Density-matrix bounds for carbonyl fluoride (COF₂) as the C–O bond stretches, (8e, 8o)

The model geometry is planar C2v, with these bond lengths in Å: each C–F 1.32; C–O 1.16. Angle: F1–C–F2 107°. From there C–O is set to r = 1, 1.16, 1.4, 1.7, 2, 2.3 and 2.9 Å, the pieces moving rigidly. At each point H is the Coulomb Hamiltonian of 8 electrons in the 8 natural orbitals of a ¹A₁ CASSCF/def2-SVP solution, with 12 inner orbitals (6 a₁, 1 a₂, 1 b₁, 4 b₂) kept full. This finite model is defined by its integrals in double precision, and its lower bounds say nothing about the continuum.

Orbitals at 1.16 Å (C2v labels; main atomic weights):
1 (a₁): σ(C–F, C–O); O 2p 34%, F 2p 31%, C 2s 31%
2 (a₁): σ(C–F, C–O); F 2p 36%, O 2p 30%, C 2p 29%
3 (b₂): σ(C–F); F 2p 74%, C 2p 21%
4 (b₁): π(C–O); O 2p 67%, C 2p 31%
5 (b₁): π*(C–O); C 2p 57%, O 2p 30%
6 (a₁): σ*(C–F, C–O); C 2s 55%, F 2p 21%
7 (a₁): σ*(C–O); C 2p 43%, O 2p 17%, non-valence 16%
8 (b₂): σ*(C–F); C 2p 50%, F 2p 17%, non-valence 19%

E(r) is H's lowest singlet eigenvalue, in millihartree (mEh) from −311.362 hartree. The correlation energy will mean its depth below the restricted Hartree–Fock solution of H that is reached from Φ, the closed-shell determinant of these orbitals with most weight in that state. How do the lower bounds hold up along this path, and do MP2 or coupled cluster fall below them?

Energy bounds are rounded outwards (lower ones down, upper ones up), and MP2, CCSD and CCSD(T) energies towards E. The bounds' gaps, and the percentages that follow, come from the printed numbers.

⟨H⟩ is linear in the one- and two-electron density matrices (the moments), so its minimum under conditions that every state obeys is a lower bound, here certified in interval arithmetic. The minimizing moments are called the optimum. With annihilators a, occupations n = a†a and their total N, ⟨B†B⟩ ≥ 0 for any linear combination B of monomials aa (D), a†a† (Q) or a†a (G). For aaa (T1) or a†aa (T2), the three-electron terms cancel in ⟨B†B + BB†⟩ ≥ 0. The moments are spin-invariant, and obey the sum rules ⟨X(N − 8)⟩ = ⟨XS_z⟩ = 0 for X = 1 or a†a.

Full CI gives the trial state Ψ (¹A₁), which is numerically exact, so the gaps below are the lower bounds' own slack.
r | natural occupations | weight of Φ | correlation energy | E ≤
1 Å | 1.99 1.98 1.98 1.97 0.03 0.02 0.01 0.01 | 0.96 | 96.1 | −30.663
1.16 Å | 1.98 1.98 1.98 1.95 0.05 0.03 0.02 0.02 | 0.95 | 115 | −116.070
1.4 Å | 1.98 1.98 1.96 1.91 0.09 0.05 0.02 0.02 | 0.91 | 148 | −59.888
1.7 Å | 1.98 1.98 1.89 1.82 0.18 0.11 0.02 0.02 | 0.85 | 171 | 52.88
2 Å | 1.98 1.98 1.76 1.65 0.34 0.25 0.02 0.02 | 0.72 | 149 | 132.48
2.3 Å | 1.98 1.98 1.52 1.35 0.64 0.50 0.02 0.02 | 0.50 | 130 | 171.71
2.9 Å | 1.98 1.98 1.17 1.05 0.94 0.83 0.02 0.02 | 0.25 | 130 | 188.498

Lower bounds, with each gap as a share of the correlation energy:
r | DQ | DQG | DQG+T1 | DQG+T1+T2
1 Å | −248 (226%) | −37.23 (6.8%) | −32.063 (1.5%) | −30.744 (0.084%)
1.16 Å | −397 (244%) | −124.88 (7.7%) | −118.14 (1.8%) | −116.261 (0.17%)
1.4 Å | −470 (277%) | −73.78 (9.4%) | −63.96 (2.8%) | −60.566 (0.46%)
1.7 Å | −564 (361%) | 31.2 (13%) | 45.31 (4.4%) | 50.81 (1.2%)
2 Å | −689 (551%) | 106.3 (18%) | 123.19 (6.2%) | 129.20 (2.2%)
2.3 Å | −770 (724%) | 147.9 (18%) | 164.30 (5.7%) | 169.28 (1.9%)
2.9 Å | −863 (809%) | 174.13 (11%) | 185.09 (2.6%) | 188.001 (0.38%)
mean seconds | 0.1 | 0.2 | 0.4 | 2.2

Next is the DQG optimum, uncertified. An eigenvalue is the least value of a condition's mean square over B with coefficients of norm 1 (– if above −10⁻⁵).
r | DQG gap | largest difference from Ψ's occupations | T1 eigenvalue | T2 eigenvalue | gap closed by T1
1 Å | 6.567 | 0.0035 | −0.0036 | −0.0055 | 79%
1.16 Å | 8.81 | 0.0053 | −0.0050 | −0.0076 | 77%
1.4 Å | 13.892 | 0.011 | −0.0080 | −0.012 | 71%
1.7 Å | 21.68 | 0.018 | −0.019 | −0.029 | 65%
2 Å | 26.18 | 0.025 | −0.030 | −0.049 | 65%
2.3 Å | 23.81 | 0.12 | −0.062 | −0.088 | 69%
2.9 Å | 14.368 | 0.11 | −0.094 | −0.15 | 76%

At 1.16 Å, Ψ has the leading weights |22220000⟩ 0.948, |22202000⟩ 0.018, |21211010⟩ 0.0043 (digits are occupations of that point's natural orbitals, in order). The DQG optimum violates T1, for example on orbitals 1 [σ(C–F, C–O)], 4 [π(C–O)], 5 [π*(C–O)], 6 [σ*(C–F, C–O)] and 8 [σ*(C–F)]. Take B₁ = a₈↓a₆↑a₄↑ and B₂ = a₈↓a₅↑a₁↑ (braces are anticommutators).
rounded mean of | Ψ | DQG
{B₁†, B₁} = n₄↑n₆↑n₈↓ + (1−n₄↑)(1−n₆↑)(1−n₈↓) = 1 − n₄↑ − n₆↑ − n₈↓ + n₄↑n₆↑ + n₄↑n₈↓ + n₆↑n₈↓ | 0.0266 | 0.0262
{B₂†, B₂} = n₁↑n₅↑n₈↓ + (1−n₁↑)(1−n₅↑)(1−n₈↓) | 0.0055 | −0.0001
{B₁†, B₂} = [n₈↓ + (1−n₈↓)]a†₄↑a†₆↑a₅↑a₁↑ = a†₄↑a†₆↑a₅↑a₁↑ | −0.0065 | −0.0083
The last column's −0.0001 for B₂ is already impossible, and the cross term makes it worse. For B = B₁ + 3B₂, ⟨B†B + BB†⟩ = 0.0262 − 9×0.0001 − 6×0.0083 = −0.0245, against 0.0371 in Ψ. Alone, this 2×2 block gives E ≥ −124.78, closing 1.1% of the gap.

That optimum also violates T2, for example on orbitals 1 [σ(C–F, C–O)], 4 [π(C–O)] and 8 [σ*(C–F)]. For B = a†₄↓a₈↓a₁↑, {B†, B} = n₁↑(1−n₄↓)n₈↓ + (1−n₁↑)n₄↓(1−n₈↓) = n₄↓ − n₁↑n₄↓ + n₁↑n₈↓ − n₄↓n₈↓ has the mean 0.0044 in Ψ, but −0.0013 in that optimum. Alone, this inequality gives E ≥ −124.85, closing 0.3% of the gap.

At 2 Å, where the DQG gap is largest in mEh, Ψ has the leading weights |22220000⟩ 0.722, |22111100⟩ 0.088, |22202000⟩ 0.081. The DQG optimum violates T1, for example on orbitals 3 [σ(C–O)], 4 [π(C–O)] and 5 [π*(C–O)]. Take B₁ = a₅↑a₄↑a₃↓ and B₂ = a₅↓a₄↑a₃↑.
rounded mean of | Ψ | DQG
{B₁†, B₁} = n₃↓n₄↑n₅↑ + (1−n₃↓)(1−n₄↑)(1−n₅↑) = 1 − n₃↓ − n₄↑ − n₅↑ + n₃↓n₄↑ + n₃↓n₅↑ + n₄↑n₅↑ | 0.034 | 0.015
{B₂†, B₂} = n₃↑n₄↑n₅↓ + (1−n₃↑)(1−n₄↑)(1−n₅↓) | 0.007 | −0.004
{B₁†, B₂} = [n₄↑ + (1−n₄↑)]a†₃↓a†₅↑a₅↓a₃↑ = a†₃↓a†₅↑a₅↓a₃↑ | 0.009 | 0.022
The last column's −0.004 for B₂ is already impossible, and the cross term makes it worse. For B = B₁ − B₂, ⟨B†B + BB†⟩ = 0.015 − 0.004 − 2×0.022 = −0.033, against 0.023 in Ψ. Alone, this 2×2 block gives E ≥ 107.1, closing 3.1% of the gap.

That optimum also violates T2, for example on orbitals 3 [σ(C–O)], 5 [π*(C–O)] and 6 [σ*(C–O)]. Take B₁ = a†₃↓a₆↑a₃↑ and B₂ = a†₅↓a₆↑a₅↑.
rounded mean of | Ψ | DQG
{B₁†, B₁} = n₃↑(1−n₃↓)n₆↑ + (1−n₃↑)n₃↓(1−n₆↑) = n₃↓ − n₃↑n₃↓ + n₃↑n₆↑ − n₃↓n₆↑ | 0.034 | 0.016
{B₂†, B₂} = n₅↑(1−n₅↓)n₆↑ + (1−n₅↑)n₅↓(1−n₆↑) | 0.007 | −0.002
{B₁†, B₂} = [n₆↑ + (1−n₆↑)]a†₃↑a†₅↓a₅↑a₃↓ = a†₃↑a†₅↓a₅↑a₃↓ | 0.009 | 0.022
The last column's −0.002 for B₂ is already impossible, and the cross term makes it worse. For B = B₁ − B₂, ⟨B†B + BB†⟩ = 0.016 − 0.002 − 2×0.022 = −0.030, against 0.023 in Ψ. Alone, this 2×2 block gives E ≥ 107.0, closing 2.7% of the gap.

At 2.9 Å, Ψ has the leading weights |22220000⟩ 0.254, |22111100⟩ 0.231, |22202000⟩ 0.205. The DQG optimum violates T1, for example on orbitals 3 [σ(C–O)], 4 [π(C–O)], 5 [π*(C–O)] and 6 [σ*(C–O)]. Take B₁ = a₅↓a₄↑a₃↑ and B₂ = a₆↓a₆↑a₃↑.
rounded mean of | Ψ | DQG
{B₁†, B₁} = n₃↑n₄↑n₅↓ + (1−n₃↑)(1−n₄↑)(1−n₅↓) = 1 − n₃↑ − n₄↑ − n₅↓ + n₃↑n₄↑ + n₃↑n₅↓ + n₄↑n₅↓ | 0.034 | 0.003
{B₂†, B₂} = n₃↑n₆↑n₆↓ + (1−n₃↑)(1−n₆↑)(1−n₆↓) | 0.001 | −0.005
{B₁†, B₂} = [n₃↑ + (1−n₃↑)]a†₄↑a†₅↓a₆↓a₆↑ = a†₄↑a†₅↓a₆↓a₆↑ | 0.000 | −0.051
The last column's −0.005 for B₂ is already impossible, and the cross term makes it worse. For B = B₁ + B₂, ⟨B†B + BB†⟩ = 0.003 − 0.005 − 2×0.051 = −0.104, against 0.035 in Ψ. Alone, this 2×2 block, the better of two tried, gives E ≥ 174.88, closing 5.2% of the gap.

MP2, CCSD (iterated from the CISD amplitudes) and CCSD(T) are floating-point values for the same H, on the restricted Hartree–Fock solution that Φ relaxes to. A ? means that the printed bounds do not decide. Unmarked values lie above E.
r | HOMO–LUMO gap (hartree) | MP2 | CCSD | CCSD(T)
1 Å | 1.20 | −8.2 | −30.43 | −30.588
1.16 Å | 0.95 | −90.3 | −115.51 | −115.85
1.4 Å | 0.70 | −28.5 | −57.6 | −59.02
1.7 Å | 0.56 | 122.4 | 61.9 | 54.15
2 Å | 0.56 | 226.0 | 142.9 | 135.4
2.3 Å | 0.59 | 258.0 | 177.8 | 171.71 ?
2.9 Å | 0.55 | 276.9 | 195.2 | 190.6
None of the values shown falls below a lower bound.

One point's lower bound and another's upper bound enclose E(2.9 Å) − E(1.16 Å), which the trial energies put at 304.568.
conditions | at least | at most | width over that
DQG | 174.13 − (−116.070) = 290.2 | 188.498 − (−124.88) = 313.378 | 7.6%
DQG+T1 | 185.09 − (−116.070) = 301.16 | 188.498 − (−118.14) = 306.638 | 1.8%
DQG+T1+T2 | 188.001 − (−116.070) = 304.071 | 188.498 − (−116.261) = 304.759 | 0.23%
DQG proves that 1.16 Å is the lowest of these points in this orbital space, whereas DQ cannot rule out 1 Å, 1.4 Å, 1.7 Å, 2 Å, 2.3 Å or 2.9 Å.